Ternary alloy on the triangular lattice: how to share the energy among clusters

The infinite triangular lattice consists of the integer points (x, y), with metric R² = x² + xy + y². Each site holds an atom X, Y or Z. An X or Y has the energy −μ, and a pair of them has V, labelled by its symmetry class and species. Z has no energy.

class | R² | example | pairs per site
1 | 1 | (0,0) to (1,0) | 3
2 | 3 | (0,0) to (1,1) | 3

Bound the ground-state energy per site, E₀, for (V₁_XX, V₁_YY, V₁_XY, V₂_XX, V₂_YY, V₂_XY, μ_X, μ_Y) = (4, 1, 3, 1, 1, −1, 6, 8), (3, 2, −1, −1, 1, 1, 2, 8) and (12, 9, 2, 2, 2, 6, 9, 5).

With θ and P the fractions of sites and of ordered pairs that hold those species, the energy per site is E = 3V₁_XX P₁_XX + 3V₁_YY P₁_YY + 6V₁_XY P₁_XY + 3V₂_XX P₂_XX + 3V₂_YY P₂_YY + 6V₂_XY P₂_XY − μ_X θ_X − μ_Y θ_Y. If a cluster's energy ε averages to E over its symmetry images, then E₀ ≥ min ε. Equal shares divide each coefficient by the number of such terms in the cluster. Optimized shares, from a linear program, move weight between terms that are congruent under the lattice's symmetries. Consistent marginals also allow differences of congruent products that are not in H, which average to zero too. Every bound is checked exactly on all states. The clusters need not be nested, and a site's letter also stands for its value.

sites | cluster | terms in θ_X, θ_Y, P₁_XX, P₁_YY, P₁_XY, P₂_XX, P₂_YY, P₂_XY | states up to symmetry
4 | a (1,−1), b (−1,0), c (0,0), d (0,1) | 4, 4, 3, 3, 6, 3, 3, 6 | 30
6 | a (1,0), b (2,0), c (0,1), d (2,1), e (0,2), f (1,2) | 6, 6, 6, 6, 12, 6, 6, 12 | 92
7 | a (1,0), b (2,0), c (0,1), d (1,1), e (2,1), f (0,2), g (1,2) | 7, 7, 12, 12, 24, 6, 6, 12 | 276

The 4-site cluster can be checked by hand. The table below lists its states up to symmetry, with their sums of the terms in θ_X, θ_Y, P₁_XX, P₁_YY, P₁_XY, P₂_XX, P₂_YY, P₂_XY, and their energies.
For (4, 1, 3, 1, 1, −1, 6, 8), equal shares for (θ_X, θ_Y, P₁_XX, P₁_YY, P₁_XY, P₂_XX, P₂_YY, P₂_XY) are (−3/2, −2, 4, 1, 3, 1, 1, −1), which gives ε₁ ≥ −13/2. Adding (13/14)(aˣ + bˣ + dˣ) − (39/14)cˣ + (9/14)(aʸ + bʸ + dʸ) − (27/14)cʸ (aˣ is 1 if a holds X, and otherwise 0), which averages to 0, gives ε₁′ ≥ −30/7.
For (3, 2, −1, −1, 1, 1, 2, 8), equal shares are (−1/2, −2, 3, 2, −1, −1, 1, 1), which gives ε₂ ≥ −19/2. Adding −(1/2)(aʸcˣ + bʸcˣ + cˣdʸ) + (1/2)(aˣcʸ + bˣcʸ + cʸdˣ), which averages to 0, gives ε₂′ ≥ −8.
For (12, 9, 2, 2, 2, 6, 9, 5), equal shares are (−9/4, −5/4, 12, 9, 2, 2, 2, 6), which gives ε₃ ≥ −5/2. Adding (1/20)(aˣ + bˣ + dˣ) − (3/20)cˣ, which averages to 0, gives ε₃′ ≥ −12/5.

abcd | sums of its terms | 2ε₁ | 14ε₁′ | 2ε₂ | 2ε₂′ | 4ε₃ | 20ε₃′
ZZZZ | 0, 0, 0, 0, 0, 0, 0, 0 | 0 | 0 | 0 | 0 | 0 | 0
ZZZX | 1, 0, 0, 0, 0, 0, 0, 0 | −3 | −8 | −1 | −1 | −9 | −44
ZZZY | 0, 1, 0, 0, 0, 0, 0, 0 | −4 | −19 | −4 | −4 | −5 | −25
ZZXZ | 1, 0, 0, 0, 0, 0, 0, 0 | −3 | −60 | −1 | −1 | −9 | −48
ZZXX | 2, 0, 1, 0, 0, 0, 0, 0 | 2 | −12 | 4 | 4 | 30 | 148
ZZXY | 1, 1, 0, 0, 1, 0, 0, 0 | −1 | −37 | −7 | −8 | −6 | −33
ZZYZ | 0, 1, 0, 0, 0, 0, 0, 0 | −4 | −55 | −4 | −4 | −5 | −25
ZZYX | 1, 1, 0, 0, 1, 0, 0, 0 | −1 | −21 | −7 | −6 | −6 | −29
ZZYY | 0, 2, 0, 1, 0, 0, 0, 0 | −6 | −60 | −4 | −4 | 26 | 130
ZXZX | 2, 0, 0, 0, 0, 1, 0, 0 | −4 | −2 | −4 | −4 | −10 | −48
ZXZY | 1, 1, 0, 0, 0, 0, 0, 1 | −9 | −41 | −3 | −3 | 10 | 51
ZXXX | 3, 0, 2, 0, 0, 1, 0, 0 | 9 | 50 | 7 | 7 | 77 | 384
ZXXY | 2, 1, 1, 0, 1, 0, 0, 1 | 2 | −3 | 0 | −1 | 57 | 283
ZXYX | 2, 1, 0, 0, 2, 1, 0, 0 | 4 | 27 | −12 | −10 | 1 | 7
ZXYY | 1, 2, 0, 1, 1, 0, 0, 1 | −5 | −40 | −5 | −4 | 49 | 246
ZYZY | 0, 2, 0, 0, 0, 0, 1, 0 | −6 | −24 | −6 | −6 | −2 | −10
ZYXY | 1, 2, 0, 0, 2, 0, 1, 0 | 3 | 0 | −11 | −13 | 5 | 22
ZYYY | 0, 3, 0, 2, 0, 0, 1, 0 | −6 | −51 | −2 | −2 | 65 | 325
XXZX | 3, 0, 0, 0, 0, 3, 0, 0 | −3 | 18 | −9 | −9 | −3 | −12
XXZY | 2, 1, 0, 0, 0, 1, 0, 2 | −12 | −49 | −4 | −4 | 33 | 167
XXXX | 4, 0, 3, 0, 0, 3, 0, 0 | 18 | 126 | 8 | 8 | 132 | 660
XXXY | 3, 1, 2, 0, 1, 1, 0, 2 | 7 | 45 | 5 | 4 | 128 | 639
XXYX | 3, 1, 0, 0, 3, 3, 0, 0 | 11 | 89 | −19 | −16 | 16 | 83
XXYY | 2, 2, 0, 1, 2, 1, 0, 2 | −2 | −6 | −8 | −6 | 80 | 402
XYZY | 1, 2, 0, 0, 0, 0, 1, 2 | −13 | −60 | −3 | −3 | 37 | 186
XYXY | 2, 2, 1, 0, 2, 0, 1, 2 | 4 | 20 | −2 | −4 | 92 | 458
XYYY | 1, 3, 0, 2, 1, 0, 1, 2 | −7 | −45 | −1 | 0 | 112 | 561
YYZY | 0, 3, 0, 0, 0, 0, 3, 0 | −6 | −15 | −6 | −6 | 9 | 45
YYXY | 1, 3, 0, 0, 3, 0, 3, 0 | 9 | 51 | −13 | −16 | 24 | 117
YYYY | 0, 4, 0, 3, 0, 0, 3, 0 | −4 | −28 | 2 | 2 | 112 | 560

For (4, 1, 3, 1, 1, −1, 6, 8), take species X where 3x − y ≡ 0 mod 13; species Y for 2, 5, 6, 7, 8, 11; otherwise species Z (13-site √13×√13 cell). Its moments (θ_X, θ_Y, P₁_XX, P₁_YY, P₁_XY, P₂_XX, P₂_YY, P₂_XY) are (1/13, 6/13, 0, 3/13, 0, 0, 2/13, 1/13), so E₀ ≤ −45/13. The table gives a lowest state of each cluster under equal shares, and its lower bounds. Gaps, in brackets, are relative to the ordering energy (a uniformly random configuration’s energy minus this one’s), −1 + 45/13 = 32/13. An entry “same” repeats the bound to its left.

sites | lowest state | equal | optimized | marginals
4 | XYZY | −13/2 (123%) | −30/7 (33%) | same
6 | ZXYZYY | −9/2 (42%) | same | same
7 | ZXYZZYY | −30/7 (33%) | −7/2 (1.6%) | −45/13

So E₀ = −45/13. On 4 sites equal shares pick XYZY, which, averaged over the cluster's symmetries, gives ⟨cʸ⟩ = 0 but ⟨aʸ⟩ = 2/3, although these are congruent. On 7 sites optimized shares still allow ZZYXYZZ (1/8), ZZYYYZZ (1/8), ZXYZZYY (1/4), ZXYYZYY (1/4), ZYYYYYZ (1/8) and XYYZYYX (1/8), which give ⟨aʸdˣeʸ⟩ = 0 but ⟨aʸbˣeʸ⟩ = 1/24.

For (3, 2, −1, −1, 1, 1, 2, 8), take species Z at (0,0), (0,2); species X at (2,0), (0,1), (3,1), (1,2); otherwise species Y, with periods (2,2), (−2,4) (12-site 2√3×2√3 cell). Its moments are (1/3, 1/2, 0, 1/6, 1/4, 1/3, 1/3, 0), so E₀ ≤ −31/6. Gaps, in brackets, are relative to the ordering energy, −5/3 + 31/6 = 7/2. Consistent marginals gain nothing over optimized shares on these clusters.

sites | lowest state | equal | optimized
4 | XXYX | −19/2 (124%) | −8 (81%)
6 | XYYXXY | −8 (81%) | same
7 | XYYYXXY | −173/28 (29%) | −31/6

So E₀ = −31/6. On 4 sites equal shares pick XXYX, which gives ⟨aˣcʸ⟩ = 1 but ⟨aʸcˣ⟩ = 0.

For (12, 9, 2, 2, 2, 6, 9, 5), take species X at (0,0); otherwise species Z, with periods (2,0), (0,2) (4-site 2×2 cell). Its moments are (1/4, 0, 0, 0, 0, 0, 0, 0), so E₀ ≤ −9/4. Gaps, in brackets, are relative to the ordering energy, 9 + 9/4 = 45/4. Consistent marginals gain nothing over optimized shares on these clusters.

sites | lowest state | equal | optimized
4 | ZXZX | −5/2 (2.2%) | −12/5 (1.3%)
6 | ZZXXZZ | −3 (6.7%) | same
7 | ZZXZXZZ | −18/7 (2.9%) | −9/4

So E₀ = −9/4. On 4 sites equal shares pick ZXZX, which gives ⟨cˣ⟩ = 0 but ⟨aˣ⟩ = 2/3.

The linear programs for the two largest clusters took 0.04 s on 6 sites and 0.1 s on 7 sites.